Conserved strings in an Ising–XXZ model on an open chain of six sites

Each site has a spin ½ with Pauli matrices X, Y, Z, and a string is a product of these. Find the lowest eigenvalue E₀, and the next, of
  (a) H = Z₁Z₂ + 4Z₂Z₃ + 2Z₃Z₄ + 4Z₄Z₅ + Z₅Z₆ + X₁X₂ + Y₁Y₂ + 3X₄X₅ + 3Y₄Y₅
  (b) H = 2Z₁Z₂ + Z₂Z₃ + 2Z₃Z₄ + Z₄Z₅ + 2Z₅Z₆ + 4X₅X₆ + 4Y₅Y₆ + 4X₁X₂ + 4Y₁Y₂
  (c) H = −Z₁Z₂ − 2Z₂Z₃ − Z₃Z₄ − 2Z₄Z₅ − Z₅Z₆ + X₄X₅ + Y₄Y₅ + 4X₁X₂ + 4Y₁Y₂

Lower bounds are rounded down. Percentages come from the rounded numbers as printed.

(a) A sum Σ aP of mutually anticommuting strings squares to Σ a², so it is at least −√(Σ a²). Splitting the terms into such groups,
  Y₁Y₂ + 4Z₂Z₃ ≥ −√(1 + 16) = −√17
  2Z₃Z₄ + 3X₄X₅ ≥ −√(4 + 9) = −√13
  3Y₄Y₅ + Z₅Z₆ ≥ −√(9 + 1) = −√10
  X₁X₂ + Z₁Z₂ + 4Z₄Z₅ ≥ −6 (term by term)
and E₀ ≥ −6 − √10 − √13 − √17 ≥ −16.8910.

The independent strings q₁ = Z₁Z₂, q₂ = Z₄Z₅ and q₃ = Z₃Z₄Z₅Z₆ commute with each other and with every term, so each can be set to ±1. Since Z₅Z₆ = q₃·Z₃Z₄, Y₁Y₂ = −q₁·X₁X₂, Y₄Y₅ = −q₂·X₄X₅, Z₁Z₂ = q₁, Z₄Z₅ = q₂,
  H = q₁ + 4q₂ + 4Z₂Z₃ + (1 − q₁)X₁X₂ + (2 + q₃)Z₃Z₄ + (3 − 3q₂)X₄X₅.
Here Z₂Z₃ and X₁X₂ anticommute, and Z₃Z₄ and X₄X₅ anticommute, while the two groups commute. In a sector both groups and their product are traceless, so each gives a square root with either sign.

Each row is a sector. Its lowest level is the constant, if any, minus the length of each vector of coefficients.
q₁ q₂ q₃ | constant | coefficients of Z₂Z₃, X₁X₂ | coefficients of Z₃Z₄, X₄X₅ | lowest level
+ + + | 5 | (4, 0) | (3, 0) | −2
+ + − | 5 | (4, 0) | (1, 0) | 0
+ − + | −3 | (4, 0) | (3, 6) | −7 − 3√5 ≈ −13.708
+ − − | −3 | (4, 0) | (1, 6) | −7 − √37 ≈ −13.083
− + + | 3 | (4, 2) | (3, 0) | −2√5 ≈ −4.472
− + − | 3 | (4, 2) | (1, 0) | 2 − 2√5 ≈ −2.472
− − + | −5 | (4, 2) | (3, 6) | −5 − 5√5 ≈ −16.180
− − − | −5 | (4, 2) | (1, 6) | −5 − 2√5 − √37 ≈ −15.555

Each choice of the q's and of the roots' signs holds two states. So E₀ = −5 − 5√5 ≈ −16.1803, with two states. The next level is −5 − 2√5 − √37, and the gap is 3√5 − √37 ≈ 0.6254. The first bound was 4.4% too low.

(b) Grouping the terms,
  4Y₁Y₂ + Z₂Z₃ ≥ −√(16 + 1) = −√17
  Z₄Z₅ + 4X₅X₆ ≥ −√(1 + 16) = −√17
  4X₁X₂ + 2Z₁Z₂ + 2Z₃Z₄ + 2Z₅Z₆ + 4Y₅Y₆ ≥ −14 (term by term)
and E₀ ≥ −14 − 2√17 ≥ −22.2463.

The independent strings q₁ = Z₁Z₂, q₂ = Z₃Z₄ and q₃ = Z₅Z₆ commute with each other and with every term, so each can be set to ±1. Since Y₅Y₆ = −q₃·X₅X₆, Y₁Y₂ = −q₁·X₁X₂, Z₁Z₂ = q₁, Z₃Z₄ = q₂, Z₅Z₆ = q₃,
  H = 2q₁ + 2q₂ + 2q₃ + Z₂Z₃ + (4 − 4q₁)X₁X₂ + Z₄Z₅ + (4 − 4q₃)X₅X₆.
Here Z₂Z₃ and X₁X₂ anticommute, and Z₄Z₅ and X₅X₆ anticommute, while the two groups commute. In a sector both groups and their product are traceless, so each gives a square root with either sign.

q₁ q₂ q₃ | constant | coefficients of Z₂Z₃, X₁X₂ | coefficients of Z₄Z₅, X₅X₆ | lowest level
+ + + | 6 | (1, 0) | (1, 0) | 4
+ + − | 2 | (1, 0) | (1, 8) | 1 − √65 ≈ −7.062
+ − + | 2 | (1, 0) | (1, 0) | 0
+ − − | −2 | (1, 0) | (1, 8) | −3 − √65 ≈ −11.062
− + + | 2 | (1, 8) | (1, 0) | 1 − √65 ≈ −7.062
− + − | −2 | (1, 8) | (1, 8) | −2 − 2√65 ≈ −18.125
− − + | −2 | (1, 8) | (1, 0) | −3 − √65 ≈ −11.062
− − − | −6 | (1, 8) | (1, 8) | −6 − 2√65 ≈ −22.125

Each choice of the q's and of the roots' signs holds two states. So E₀ = −6 − 2√65 ≈ −22.1245, with two states. The next level is −2 − 2√65, and the gap is 4. The first bound was 0.55% too low.

(c) Grouping the terms,
  4Y₁Y₂ − 2Z₂Z₃ ≥ −√(16 + 4) = −2√5
  −Z₃Z₄ + X₄X₅ ≥ −√(1 + 1) = −√2
  Y₄Y₅ − Z₅Z₆ ≥ −√(1 + 1) = −√2
  4X₁X₂ − Z₁Z₂ − 2Z₄Z₅ ≥ −7 (term by term)
and E₀ ≥ −7 − 2√2 − 2√5 ≥ −14.3006.

The independent strings q₁ = Z₁Z₂, q₂ = Z₄Z₅ and q₃ = Z₃Z₄Z₅Z₆ commute with each other and with every term, so each can be set to ±1. Since Z₅Z₆ = q₃·Z₃Z₄, Y₄Y₅ = −q₂·X₄X₅, Y₁Y₂ = −q₁·X₁X₂, Z₁Z₂ = q₁, Z₄Z₅ = q₂,
  H = −q₁ − 2q₂ − 2Z₂Z₃ + (4 − 4q₁)X₁X₂ + (−1 − q₃)Z₃Z₄ + (1 − q₂)X₄X₅.
Here Z₂Z₃ and X₁X₂ anticommute, and Z₃Z₄ and X₄X₅ anticommute, while the two groups commute. In a sector both groups and their product are traceless, so each gives a square root with either sign.

q₁ q₂ q₃ | constant | coefficients of Z₂Z₃, X₁X₂ | coefficients of Z₃Z₄, X₄X₅ | lowest level
+ + + | −3 | (−2, 0) | (−2, 0) | −7
+ + − | −3 | (−2, 0) | (0, 0) | −5
+ − + | 1 | (−2, 0) | (−2, 2) | −1 − 2√2 ≈ −3.828
+ − − | 1 | (−2, 0) | (0, 2) | −3
− + + | −1 | (−2, 8) | (−2, 0) | −3 − 2√17 ≈ −11.246
− + − | −1 | (−2, 8) | (0, 0) | −1 − 2√17 ≈ −9.246
− − + | 3 | (−2, 8) | (−2, 2) | 3 − 2√2 − 2√17 ≈ −8.075
− − − | 3 | (−2, 8) | (0, 2) | 1 − 2√17 ≈ −7.246

Each choice of the q's and of the roots' signs holds two states. So E₀ = −3 − 2√17 ≈ −11.2462, with two states. The next level is −1 − 2√17, and the gap is 2. The first bound was 27% too low.